Quantum bond vibrations in an acyclic C₁₁H₁₃ skeleton

In a Su–Schrieffer–Heeger model without Coulomb terms, 11 π electrons in all, each of spin ½, move on 11 carbon atoms, bonded along 1–2–3–4–5–6–7–8–9, 3–11, 7–10. The one-electron matrix h has −t on each of the 10 bonds, and each t is the coordinate of its own untruncated oscillator, with the potential (t − 1)²/κ and the quantum ω. In units of an unstrained bond's hopping, κ = 1 and ω = 0.1. Enclose the ground energy E, counted from the free oscillators' zero-point energy.

Bounds are rounded outwards (lower ones down, upper ones up), and both terms of a bond's energy are rounded so as to lower it. The tables' gaps come from the printed numbers.

At t = 1, det(x + h) = x(x⁴ − 4x² + 2)(x⁶ − 6x⁴ + 8x² − 2). The occupied Hückel levels are −2.053, −1.848, −1.209, −0.765, −0.570, 0, the last singly, which before rounding give −12.889. A Lewis structure that doubles 1–2, 3–11, 5–6, 7–10, 8–9, at t = 2, gives E ≤ −5·3 = −15.

At any geometry the electrons' energy is at least −tr|X|, with X = h − μ, and tr|X| ≤ tr(A + XA⁻¹X)/2 for every matrix A > 0. That is quadratic in the t's, so H lies above a set of softened harmonic oscillators. For μ = 0 and a diagonal A, each atom adds −A/2. A bond gains −ct², with c the mean of 1/A on its two atoms, and its ground energy is −c/(1 − κc) + (ω/2)(√(1 − κc) − 1).
A = 2.4, as in McClelland's bound, gives E ≥ −11·1.2 − 10(0.7143 + 0.0119) = −20.462. Better, take A = 1.9 on the four atoms with one bond, 2.4 on the five atoms with two bonds and 2.9 on the two atoms with three bonds:
two bonds of type 1–2: c = 215/456, 1 − κc = 241/456, energy −0.8922 − 0.0137
two bonds of type 1–3: c = 240/551, 1 − κc = 311/551, energy −0.7718 − 0.0125
two bonds of type 2–2: c = 5/12, 1 − κc = 7/12, energy −0.7143 − 0.0119
four bonds of type 2–3: c = 265/696, 1 − κc = 431/696, energy −0.6149 − 0.0107
So E ≥ −(4·1.9 + 5·2.4 + 2·2.9)/2 − 2·0.9059 − 2·0.7843 − 2·0.7262 − 4·0.6256 = −20.0352.

From above, relaxing the bonds to t = 1 + κp, with p the bond order, moves the levels to −3.24, −2.92, −2.13, −1.56, −1.22, 0, at an elastic cost of 4.666. From the unrounded levels, that determinant gives E ≤ −17.471, and mixing in states with one phonon and one electron–hole pair gives E ≤ −17.510 (20 ms). The tables give upper minus lower bound relative to the upper bound's gain over Hückel, here 4.621. The choice A = |X|, with μ at the Fermi level, makes the inequality exact at one geometry, but here μ lies on the half-filled level, so |X| is singular. The first two rows are worked above, and the last bound is a separate certificate with a full matrix A.
A | E ≥ | gap
a number | −20.462 | 64%
by number of bonds | −20.0352 | 55%
optimized (30 ms) | −17.925 | 9.0%

The optimized A leaves frequencies of 0.10, 0.29, 0.32, 0.64, 0.64, 0.71, 0.72, 0.75, 0.79, 0.80 times ω. Against the determinant it loses 0.454, 53% of that in the potential's minimum and 47% in zero-point energy, while the phonon admixture gains 0.039. Uncertified:
bonds | relaxed t | mean t in the lower bound
1–2, 8–9 | 1.95 | 1.94
2–3, 7–8 | 1.30 | 1.30
3–4, 6–7 | 1.46 | 1.44
3–11, 7–10 | 1.82 | 1.82
4–5, 5–6 | 1.67 | 1.66

one change | range of relaxed t | E ≥, optimized A | E ≤ | gap
ω = 0.03 | as above | −17.775 | −17.483 | 6.4%
ω = 0.3 | as above | −18.323 | −17.577 | 16%
ω = 0.5 | as above | −18.682 | −17.634 | 22%
ω = 1 | as above | −19.495 | −17.750 | 36%
κ = 0.1 | 1.04 to 1.09 | −13.425 | −13.344 | 18%
κ = 0.2 | 1.08 to 1.18 | −13.926 | −13.801 | 14%
κ = 0.3 | 1.11 to 1.28 | −14.424 | −14.260 | 12%
κ = 1.2 | 1.34 to 2.15 | −18.943 | −18.449 | 8.9%
κ = 1.5 | 1.40 to 2.45 | −20.483 | −19.867 | 8.8%